Which occupied and virtual blocks of T1 and T2 matter: 6 electrons in 5 orbitals of the molecule CC1=CCO1 with its C4–O bond stretched to 1.80 Å

The molecule C₄H₆O (SMILES CC1=CCO1, with its heavy atoms numbered from the left), with its C4–O bond stretched from 1.44 to 1.80 Å. Bond lengths in Å: C4–H10 1.08. We keep 6 electrons in 5 localized RHF/6-31G orbitals, and freeze the other 32. Filled in the mean field: 1 = σ(C4–O), 2 = σ(C4–H10), 3 = p(O). Empty: 4 = σ*(C4–O), 5 = σ*(C4–H10).

H = Σ h_pq E_pq + ½ Σ (pq|rs)(E_pq E_rs − δ_qr E_ps), where E_pq = a_p†a_q + b_p†b_q, and a and b annihilate up and down electrons. Our bounds are for this finite model, defined by these rounded integrals, with h_pq = h_qp, (pq|rs) = (qp|rs) = (rs|pq) and all others zero. Repulsion integrals under 3 were replaced by their mean field. All energies are in millihartree.
h11 = −3034, h22 = −2577, h33 = −2820, h44 = −2378, h55 = −1638, h12 = −96, h13 = 17, h14 = 257, h15 = −2, h23 = 25, h24 = −110, h25 = −168, h35 = −10, h45 = −78
(11|11) = 653, (11|22) = 335, (11|33) = 582, (11|44) = 528, (11|55) = 326, (22|22) = 702, (22|33) = 243, (22|44) = 450, (22|55) = 644, (33|33) = 727, (33|44) = 429, (33|55) = 239, (44|44) = 571, (44|55) = 439, (55|55) = 642
(12|12) = 11, (13|13) = 37, (14|14) = 161, (15|15) = 8, (24|24) = 34, (25|25) = 159, (34|34) = 14, (45|45) = 25
(11|12) = 18, (11|14) = −114, (11|15) = −4, (11|23) = −4, (11|24) = 32, (11|25) = 57, (11|45) = 22, (22|12) = 3, (22|13) = −9, (22|14) = 104, (22|15) = 17, (22|24) = 5, (22|25) = 8, (22|45) = 3, (33|12) = 8, (33|14) = −176, (33|15) = −11, (33|24) = 23, (33|25) = 26, (33|35) = 8, (33|45) = 17, (44|12) = 13, (44|14) = 27, (44|24) = 17, (44|25) = 105, (44|45) = 8, (55|13) = −6, (55|14) = 100, (55|15) = 16, (55|24) = 3, (55|25) = −16, (55|35) = −3
(12|13) = −3, (12|14) = 5, (12|15) = 7, (12|24) = 18, (12|25) = 7, (12|45) = 13, (13|15) = −3, (13|24) = −3, (13|34) = −20, (13|45) = −3, (14|15) = 10, (14|25) = 38, (14|35) = −4, (14|45) = −6, (15|24) = 12, (15|25) = −5, (15|45) = 12, (24|45) = 25, (25|45) = −3

We want the energy E of the lowest singlet to within 0.3, using only some blocks of the three-index conditions. A block takes each factor from one class of the mean field's orbitals: occupied (o), {1,2,3}; virtual (v), {4,5}. The variational 2-RDM (two-electron reduced density matrix) lower bound, or bootstrap, is a semidefinite program. Its unknowns are the one- and two-body moments (expectation values), and it minimizes ⟨H⟩ under conditions that the true state meets. The moments that it finds, the minimizer, need not be those of any state. They can be taken real, and averaged over spin rotations. We start with the sum rules ⟨N⟩ = 6, ⟨E_pq N⟩ = 6⟨E_pq⟩ and ⟨S²⟩ = 0, and with ⟨O†O⟩ ≥ 0 for every O that removes two electrons (the P condition), adds two (Q) or moves one (G). At each step we try further conditions, shortlist them, and from that list keep the cheapest that meets the target, or else the cheapest that gains at least three quarters as much as the best. A new block can be a matrix of its own, or share one with other blocks, which adds the entries between them. If it joins the last matrix that we kept, we count only the rise in cost.

For orbital 1, say, α1 = a1†a1, β1 = b1†b1, α1′ = 1 − α1, n1 = E11, m1 = 2 − n1, S1 is its spin, and z1 and d1 project on zero and double occupation. A configuration lists the number of electrons in each orbital. The upper bound comes from a truncated configuration-interaction (CI) trial state, here CI in the configurations 22200, 02220, 20202, 12210, 11211, 20220, 00222, 11220, 02211, 01221, 22020 and 11202, at −10278.386. Its main configurations, with their weights rounded down, are 22200 96.4%, 02220 2.3%, 20202 0.74%, 12210 0.21%, 11211 0.15%, 20220 0.04%. We build several such states with the help of full CI, which is affordable here, and pick one with a small error. Full CI also guides the search, by showing how much is left to gain. Numbers are computed in floating point unless they are called proved. Proved bounds are rounded outwards. Unproved energies and gains can be off by 1 in their last digit, as we round them so that they add up. Working uses the printed numbers, an expectation value given without working uses the unrounded moments, and a 0 may be a small number rounded.

Step 1. P, Q and G give −10280.198, which leaves a gap of 1.812. We show a few of the moments, rounded, in units of 10⁻⁴. We mostly pick ones that differ a lot from the trial state's, or that a test below depends on.
moment | meaning | trial state | minimizer
z2 | σ(C4–H10) empty | 81 | 92
m1m2 | holes in σ(C4–O) times holes in σ(C4–H10) | 27 | 88
m1n5 | holes in σ(C4–O) times electrons in σ*(C4–H10) | 28 | 86
m2n5 | holes in σ(C4–H10) times electrons in σ*(C4–H10) | 324 | 367
n4n5 | electrons in σ*(C4–O) times electrons in σ*(C4–H10) | 26 | 91
E52² | a pair from σ(C4–H10) to σ*(C4–H10) | −1742 | −1823
E12E54 | electrons from σ(C4–H10) to σ(C4–O) and from σ*(C4–O) to σ*(C4–H10) | −171 | −246
Against the trial state, the minimizer changes the terms of H that move no electrons by +2.74. Among the others, it saves most on moving a pair from σ(C4–H10) to σ*(C4–H10) (−1.29), then a pair from σ(C4–O) to σ*(C4–O) (−1.05), then two electrons from σ(C4–O) and σ(C4–H10) to σ*(C4–O) and σ*(C4–H10) (−0.97).
With K = n4 + n5 electrons excited, ⟨K(K − 1)⟩/⟨K⟩ would be 1 for double excitations alone. It is 0.99 in the trial state and 1.18 in the minimizer, whose excitations come in larger bunches.

To find the numbered tests, we scan thousands of simple three-index inequalities at the minimizer, and pick a few that it breaks, favouring short ones with a large estimated gain.

Erdahl's T2 condition is ⟨O†O + OO†⟩ ≥ 0 for any sum O of products of a creator followed by two annihilators. The three-body terms cancel.
(1) This tests the amplitude for moving two electrons from σ(C4–H10) and σ*(C4–O) to σ(C4–O) and σ*(C4–H10) with the T2 operators u = b2†a2a5, v = b2†a1a4 and w = b1†a2a4, writing (u,v) for ⟨u†v + vu†⟩.
(u,u) = ⟨α2β2′α5 + α2′β2α5′⟩ = ⟨½ m2 − z2 + ⅔ S2·S5⟩ = ½(195) − 92 + ⅔(−7) ≈ 0.8
(v,v) = ⟨α1β2′α4 + α1′β2α4′⟩ = ⟨½ m1 − ¼ m1m2 − ¼ m1n4 + ¼ m2n4 + ⅓ S1·S2 + ⅓ S1·S4 + ⅓ S2·S4⟩ = ½(531) − ¼(88) − ¼(1027) + ¼(101) + ⅓(−7) + ⅓(−24) + ⅓(6) ≈ 3.7
(w,w) = ⟨β1′α2α4 + β1α2′α4′⟩ = ⟨½ m2 − ¼ m1m2 + ¼ m1n4 − ¼ m2n4 + ⅓ S1·S2 + ⅓ S1·S4 + ⅓ S2·S4⟩ = ½(195) − ¼(88) + ¼(1027) − ¼(101) + ⅓(−7) + ⅓(−24) + ⅓(6) ≈ 299
(u,v) = ⟨a2†a5†a4a1⟩ = ⟨⅙ E21E54 − ⅙ E51E24⟩ = ⅙(−8) − ⅙(−8) = 0
(u,w) = ⟨−a5†b1†b2a4⟩ = ⟨−⅓ E12E54 − ⅙ E52E14⟩ = −⅓(−246) − ⅙(162) = 55
(v,w) = ⟨−a2†b2†b1a1⟩ = ⟨−½ E21²⟩ = −½(60) = −30
For O = 5u − 2v − w, (O,O) = 25(0.8) + 4(3.7) + 299 − 20(0) − 10(55) + 4(−30) ≈ −336, which is impossible. The trial state gives 41.

T1 is like T2, but for products of three annihilators.
(2) This tests the amplitude for moving two electrons from σ(C4–H10) and σ*(C4–O) to σ(C4–O) and σ*(C4–H10) with the T1 operators u = b1a2a5, v = a1b1a4 and w = a2b2a4.
(u,u) = ⟨β1α2α5 + β1′α2′α5′⟩ = ⟨½ n5 + ¼ m1m2 − ¼ m1n5 − ¼ m2n5 − ⅓ S1·S2 − ⅓ S1·S5 + ⅓ S2·S5⟩ = ½(190) + ¼(88) − ¼(86) − ¼(367) − ⅓(−7) − ⅓(3) + ⅓(−7) = 2.75
(v,v) = ⟨α1β1α4 + α1′β1′α4′⟩ = ⟨½ n4 + z1 − ½ m1n4⟩ = ½(538) + 247 − ½(1027) = 2.5
(w,w) = ⟨α2β2α4 + α2′β2′α4′⟩ = ⟨½ n4 + z2 − ½ m2n4⟩ = ½(538) + 92 − ½(101) = 310.5
(u,v) = ⟨−a2†a5†a4a1⟩ = ⟨−⅙ E21E54 + ⅙ E51E24⟩ = −⅙(−8) + ⅙(−8) = 0
(u,w) = ⟨−a5†b1†b2a4⟩ = ⟨−⅓ E12E54 − ⅙ E52E14⟩ = −⅓(−246) − ⅙(162) = 55
(v,w) = ⟨a2†b2†b1a1⟩ = ⟨½ E21²⟩ = ½(60) = 30
For O = 6u + 3v − w, (O,O) = 36(2.75) + 9(2.5) + 310.5 + 36(0) − 12(55) − 6(30) = −408, which is impossible. The trial state gives 42.

A condition's cost is its number of Lagrange multipliers: one for an equation or inequality, and r(r + 1)/2 for each spin block with r rows, which makes 1000 for P, Q and G. Its least eigenvalue is that of its matrix at the current minimizer, in the moments' units, with a row for each distinct product of operators. Its gain is the rise in the bound when we add it and solve again.
condition | cost | least eigenvalue | gain
T1 on ooo | 37 | 9656 | 0.000
T1 on oov | 192 | −17 | 0.988
T1 on ovv | 84 | −15 | 0.611
T1 on vvv | 3 | 9664 | 0.000
T2 on o†oo | 423 | 0.11 | 0.000
T2 on o†ov | 837 | −16 | 1.038
T2 on o†vv | 84 | 9651 | 0.000
T2 on v†oo | 192 | 9648 | 0.000
T2 on v†ov | 378 | −15 | 0.599
T2 on v†vv | 39 | 2.6 | 0.000
We keep T1 on oov, and the gap falls to 0.824.

Step 2. The unit is now 10⁻⁵.
moment | meaning | trial state | minimizer
z2 | σ(C4–H10) empty | 808 | 847
m1m2 | holes in σ(C4–O) times holes in σ(C4–H10) | 267 | 634
m2n4 | holes in σ(C4–H10) times electrons in σ*(C4–O) | 436 | 789
n4n5 | electrons in σ*(C4–O) times electrons in σ*(C4–H10) | 259 | 598
E51E42 | electrons from σ(C4–O) to σ*(C4–H10) and from σ(C4–H10) to σ*(C4–O) | −938 | −2161

(3) This tests the amplitude for moving two electrons from σ(C4–H10) and σ*(C4–O) to σ(C4–O) and σ*(C4–H10) with the T1 operators u = a2b4a5, v = b2a4a5 and w = a1a5b5.
(u,u) = ⟨α2β4α5 + α2′β4′α5′⟩ = ⟨½ m2 − ¼ m2n4 − ¼ m2n5 + ¼ n4n5 − ⅓ S2·S4 + ⅓ S2·S5 − ⅓ S4·S5⟩ = 34
(v,v) = ⟨β2α4α5 + β2′α4′α5′⟩ = ⟨½ m2 − ¼ m2n4 − ¼ m2n5 + ¼ n4n5 − ⅓ S2·S4 − ⅓ S2·S5 + ⅓ S4·S5⟩ = 11
(w,w) = ⟨α1α5β5 + α1′α5′β5′⟩ = ⟨½ m1 + d5 − ½ m1n5⟩ = 3117
(u,v) = ⟨−a2†b4†b2a4⟩ = ⟨⅔ S2·S4⟩ = 44
(u,w) = ⟨−a1†b5†b4a2⟩ = ⟨−⅓ E12E54 − ⅙ E52E14⟩ = 440
(v,w) = ⟨a1†b5†b2a4⟩ = ⟨⅙ E12E54 + ⅓ E52E14⟩ = 186
For O = 8u − 3v − w, (O,O) = 64(34) + 9(11) + 3117 − 48(44) − 16(440) + 6(186) = −2644, which is impossible. The trial state gives 1071.

(4) This tests the amplitude for moving an electron from σ(C4–O) to σ*(C4–O) with the T2 operators u = b2†a1a2, v = b4†a1a4 and w = b2†a2a4.
(u,u) = ⟨α1α2β2′ + α1′α2′β2⟩ = ⟨½ m2 − z2 + ⅔ S1·S2⟩ = ½(1912) − 847 + ⅔(−147) = 11
(v,v) = ⟨α1α4β4′ + α1′α4′β4⟩ = ⟨½ n4 − d4 + ⅔ S1·S4⟩ = ½(5358) − 2483 + ⅔(−226) ≈ 45
(w,w) = ⟨α2β2′α4 + α2′β2α4′⟩ = ⟨½ m2 − z2 + ⅔ S2·S4⟩ = ½(1912) − 847 + ⅔(65) ≈ 152
(u,v) = ⟨−a2†b4†b2a4⟩ = ⟨⅔ S2·S4⟩ = ⅔(65) ≈ 43
(u,w) = ⟨a4†a1α2′ − a4†a1β2′⟩ = ⟨−⅙ E41m2 + ⅓ E42E21⟩ = −⅙(88) + ⅓(−84) ≈ −43
(v,w) = ⟨−a2†b4†b2a1⟩ = ⟨⅙ E41m2 − ⅓ E42E21⟩ = ⅙(88) − ⅓(−84) ≈ 43
For O = 3u − 2v + w, (O,O) = 9(11) + 4(45) + 152 − 12(43) + 6(−43) − 4(43) = −515, which is impossible. The trial state gives 88.

From here on we list a block on its own only if its least eigenvalue is negative, and among the six lowest for single blocks. We try only a few shared matrices: up to five that add a block to the last matrix that we kept and, from step 3, up to two that pair new blocks of the other type, T1 or T2. Where there are more to choose from, we compare their least eigenvalues, and favour low ones. We solve with 12 conditions, and list 6.
condition | cost | least eigenvalue | gain
T1 on ovv | 84 | −65 | 0.073
T2 on o†ov | 837 | −41 | 0.064
T2 on v†ov | 378 | −46 | 0.037
T1 on oov and ooo in one matrix | 187 | −31 | 0.052
T1 on oov and ovv in one matrix | 318 | −106 | 0.333
T1 on oov and vvv in one matrix | 39 | −59 | 0.144
The last addition has cut the gain of T2 on o†ov from 1.038 to 0.064. We keep T1 on oov and ovv in one matrix, and the gap falls to 0.491.

Step 3. The unit is now 10⁻⁴.
moment | meaning | trial state | minimizer
n4 | electrons in σ*(C4–O) | 516 | 529
m1m2 | holes in σ(C4–O) times holes in σ(C4–H10) | 27 | 38
n4n5 | electrons in σ*(C4–O) times electrons in σ*(C4–H10) | 26 | 42
E41² | a pair from σ(C4–O) to σ*(C4–O) | −3004 | −3024
E51E42 | electrons from σ(C4–O) to σ*(C4–H10) and from σ(C4–H10) to σ*(C4–O) | −94 | −152

We solve with 12 conditions, and list 7.
condition | cost | least eigenvalue | gain
T2 on o†oo | 423 | −0.18 | 0.001
T2 on o†ov | 837 | −0.44 | 0.003
T2 on v†ov | 378 | −0.21 | 0.002
T1 on oov, ovv and ooo in one matrix | 286 | −4.4 | 0.180
T1 on oov, ovv and vvv in one matrix | 63 | −5.4 | 0.157
T2 on o†vv and v†ov in one matrix | 786 | −2.5 | 0.076
T2 on o†ov and v†oo in one matrix | 1785 | −2.5 | 0.103
We keep T1 on oov, ovv and vvv in one matrix, and the gap falls to 0.334.

Step 4. The unit is now 10⁻⁵.
moment | meaning | trial state | minimizer
m3 | holes in p(O) | 16 | 48
m2m3 | holes in σ(C4–H10) times holes in p(O) | 0 | 47
m3n5 | holes in p(O) times electrons in σ*(C4–H10) | 0 | 61
E41 | an electron from σ(C4–O) to σ*(C4–O) | 5430 | 5764
E41² | a pair from σ(C4–O) to σ*(C4–O) | −30040 | −30196
Against the trial state, the minimizer changes the terms of H that move no electrons by +0.93. Among the others, it saves most on moving a pair from σ(C4–O) to σ*(C4–O) (−0.25), then an electron from σ(C4–O) to σ*(C4–O) (−0.22), then a pair from σ(C4–H10) to σ*(C4–H10) (−0.19).

We solve with 10 conditions, and list 4.
condition | cost | least eigenvalue | gain
T2 on o†ov | 837 | −1.8 | 0.001
T1 on oov, ovv, vvv and ooo in one matrix | 302 | −17 | 0.064
T2 on o†ov and v†oo in one matrix | 1785 | −16 | 0.046
T2 on o†oo and o†ov in one matrix | 2394 | −6.1 | 0.022
We keep T1 on oov, ovv, vvv and ooo in one matrix, and the gap falls to 0.270.

T2′ extends T2 by letting each of its two squares add its own single annihilators, on any of the same orbitals, to O.
These four additions cost 875, and meet the target. For comparison, P, Q and G would leave 0.270 with all of T1 at a cost of 875, or 0.178 with all of T2′ at a cost of 10455.

For the conditions that we kept, the Lagrange multipliers write H as a constant plus terms with nonnegative expectation values (a sum-of-squares certificate, too long to print). Rounding them and the trial state, checking in exact arithmetic and rounding the result outwards proves −10278.657 ≤ E ≤ −10278.386.
Evaluating the certificate in the trial state shows where the remaining gap is, rounded so as to add up: 0.014 in P, 0.042 in Q, 0.074 in G and 0.140 in T1 on oov, ovv, vvv and ooo in one matrix. Full CI gives −10278.564, so 0.178 of the gap is the trial state's own error.